Li₄Be¹⁵⁺ as a regular pentagon, lowest π state: a lower bound from the local energy of a combination of Slater functions

An electron moves around these fixed nuclei, with positions (x, y, z) in bohr:
  1: charge 4 at (0.8, 0, 0)
  2: charge 3 at (0.1, 0.97, 0)
  3: charge 3 at (−1.05, 0.6, 0)
  4: charge 3 at (−1.05, −0.6, 0)
  5: charge 3 at (0.1, −0.97, 0)
E is the lowest level that is odd in z. In atomic units, without the constant repulsion between the nuclei, H = −∇²/2 + V, where V is the sum over the nuclei of −(charge)/(distance from the nucleus). The lowest such state is χ = z times a positive function, as it has no nodes beyond those that its symmetry forces. Since ∇²χ = 0, ∇²(χf) = χΔf, where Δf = ∇²f + 2∇χ·∇f/χ.
A variational calculation with many Gaussians gives E ≈ −10.061 (computed). The task is to prove a lower bound without a basis set.

Terms that are alike share a coefficient, and are written as sums:
  Σ is over all the nuclei
  Σ_A is over nucleus 1
  Σ_B is over nuclei 2 and 5
  Σ_C is over nuclei 3 and 4
  Σ_K is over the pairs (1, 2) and (1, 5), 1.2 apart
  Σ_L is over the pairs (2, 3) and (5, 4), 1.2 apart
  Σ_M is over the pair (3, 4), 1.2 apart
Inside a sum, a is the electron's distance from the first nucleus and b from the second. So |∇a| = 1 and Δa = 4/a, and c = ∇a·∇b is the cosine of the angle between the directions to the two nuclei. Also r² = x² + y² + z².

For a positive function P, which may have cusps but no kink across a surface, the local energy of φ = χP is
  W = Hφ/φ = V − ΔP/(2P).
For any state ψ of this symmetry, integration by parts gives ⟨ψ|H − W|ψ⟩ = ∫|∇ψ − ψ∇φ/φ|²/2 ≥ 0, so E ≥ inf W (Barta's inequality). If P is a linear combination of fixed functions, W ≥ a given bound is one linear constraint on the coefficients for each point, so the best bound comes from linear programs, and needs no integrals. Only a few constraints are active. Adding a multiple of f to P changes W at the rate ((V − W)f − Δf/2)/P. The sum of these rates, weighted by the active constraints' Lagrange multipliers, is the rate at which the best bound starts to change, so it gives the coefficient's sign. The exception is an f that outgrows P far away, as a negative coefficient would then make P negative. Limits are for ε → 0⁺. Where W diverges, the constraint is that its leading coefficient is not negative, and the rates are those of that coefficient. The rates use the printed coefficients. Multipliers and optimized values are only computed. The multipliers add up to 1, apart from those where W diverges, and negligible ones are left out. “Proved” means that P > 0 and W ≥ the bound were verified for all configurations by interval arithmetic on boxes, with 1/r as a coordinate far away, and with each pole bounded through its coefficient. Proved bounds are rounded down, and the gaps and their percentages come from the bounds and E as printed.

Far away, W tends to −k²/2 if P falls off as exp(−kr), so the bound can only approach E if k ≤ √(−2E) ≈ 4.49. Start with equal orbitals on all the nuclei, P = Σ(exp(−4a)). At a nucleus, W has a pole with coefficient 8/P minus the charge. For one nucleus of each kind:
  nucleus 1: P ≈ 1.018, coefficient 3.859
  nucleus 2: P ≈ 1.017, coefficient 4.866
  nucleus 3: P ≈ 1.017, coefficient 4.866
No pole is negative, and E ≥ −15.9 is proved, which leaves a gap of 5.8 to the computed E. W is lowest at (−0.2, 0, 0), 1.0 from nuclei 1, 2, 3, 4 and 5, which is constraint (1).

Each new term comes from a scan of simple ones, with exponents and constants sized from the variational calculation. Every candidate in turn is added, with all the coefficients roughly optimized, and is set aside if that fails or makes them very large. One of the rest is picked by how close its bound comes to the computed E, with a penalty for a long formula. The other candidates shown are sampled afterwards, favouring those that gain, but leaving out any that beat it or nearly tie. Pairs of the candidates shown are tried too, though some may be skipped. A pair is kept only if it looks clearly better than those tried that include the term picked and have no tiny coefficient. These tries are reported only when they are adopted.

Round 1. About 100 candidates are tried for a term βf, including these:
  f = Σ_B(a exp(−4a)), Δf = Σ_B((4/a − 24 + 16a) exp(−4a)). It outgrows P far away, so β ≥ 0.
  f = Σ_M(exp(−2a − 2b)), Δf = Σ_M((−8/a − 8/b + 8 + 8c) exp(−2a − 2b)).
  f = Σ_A(a² exp(−10a)), Δf = Σ_A((10 − 80a + 100a²) exp(−10a)).
  f = Σ_L((a² − b²) exp(−6a)), Δf = Σ_L((−48a + 24b²/a + 36a² − 36b² + 24bc) exp(−6a)).
  f = Σ_L(a exp(−4b)), Δf = Σ_L((4/a − 16a/b + 16a − 8c) exp(−4b)). It outgrows P far away, so β ≥ 0.
  f = Σ_B(a² exp(−4a)), Δf = Σ_B((10 − 32a + 16a²) exp(−4a)). It outgrows P far away, so β ≥ 0.
  f = Σ_K(ab exp(−3a − 3b)), Δf = Σ_K((4a/b + 4b/a − 6a(3 + c) − 6b(3 + c) + 2c + 18ab(1 + c)) exp(−3a − 3b)).
With all the coefficients optimized again:
  f | rate at (1) | best β | bound
  Σ_B(a exp(−4a)) | 0.85 | 2.5 | −14.9
  Σ_M(exp(−2a − 2b)) | 0.47 | 4.6 | −15.4
  Σ_A(a² exp(−10a)) | −0.0080 | −32 | −15.6
  Σ_L((a² − b²) exp(−6a)) | 0.46 | 0.38 | −15.7
  Σ_L(a exp(−4b)) | −0.33 | no gain (meaning under about 1% of what is left to gain)
  Σ_B(a² exp(−4a)) | 1.3 | 7.3 | −14.0
  Σ_K(ab exp(−3a − 3b)) | 0.22 | 29 | −14.8
Keep Σ_B(a² exp(−4a)), so that P = Σ(exp(−4a)) + β Σ_B(a² exp(−4a)).
With β = 7, E ≥ −14 is proved, which leaves a gap of 3.9.

Round 2. About 100 candidates are tried for a term γf, including these:
  f = Σ_C(exp(−4a)), Δf = Σ_C((16 − 16/a) exp(−4a)).
  f = z² exp(−4√(2 + r²))/(2 + r²), Δf = (6/(2 + r²) − 36z²/((2 + r²)√(2 + r²)) − 18z²/(2 + r²)² + 16r²z²/(2 + r²)² + 20r²z²/((2 + r²)²√(2 + r²)) + 8r²z²/(2 + r²)³) exp(−4√(2 + r²)).
  f = Σ_L(a² exp(−4b)), Δf = Σ_L((10 − 16a²/b + 16a² − 16ac) exp(−4b)).
  f = z² exp(−6√(0.5 + r²)), Δf = (6 + 36r²z²/(0.5 + r²) + 6r²z²/((0.5 + r²)√(0.5 + r²)) − 54z²/√(0.5 + r²)) exp(−6√(0.5 + r²)).
With all the coefficients optimized again:
  f | best γ | bound
  Σ_C(exp(−4a)) | no gain
  z² exp(−4√(2 + r²))/(2 + r²) | −100 | −13.0
  Σ_L(a² exp(−4b)) | no gain
  z² exp(−6√(0.5 + r²)) | −16 | −13.4
Keep z² exp(−4√(2 + r²))/(2 + r²), so that P = Σ(exp(−4a)) + β Σ_B(a² exp(−4a)) + γz² exp(−4√(2 + r²))/(2 + r²).
With γ = −100 and β = 6.5, E ≥ −13.1 is proved, which leaves a gap of 3.0.

Round 3. So far k = 4. Try other values in P = Σ(exp(−ka)) + β Σ_B(a² exp(−ka)) + γz² exp(−k√(2 + r²))/(2 + r²), optimizing the coefficients for each:
  k = 3.2: −12.68
  k = 3.5: −12.67
  k = 3.9: −12.91
  k = 4: −13.02
  k = 4.2: −13.26
  k = 4.4: −13.54
Keep k = 3.5, so that P = Σ(exp(−3.5a)) + β Σ_B(a² exp(−3.5a)) + γz² exp(−3.5√(2 + r²))/(2 + r²).
With γ = −60 and β = 3.7, E ≥ −12.7 is proved, which leaves a gap of 2.6.
The search went further, but those steps are left out, as each gained little or was not proved.

In all, P = Σ(exp(−3.5a)) + 3.7 Σ_B(a² exp(−3.5a)) − 60z² exp(−3.5√(2 + r²))/(2 + r²)
gives E ≥ −12.7. The gap is 26% of the binding energy, −E.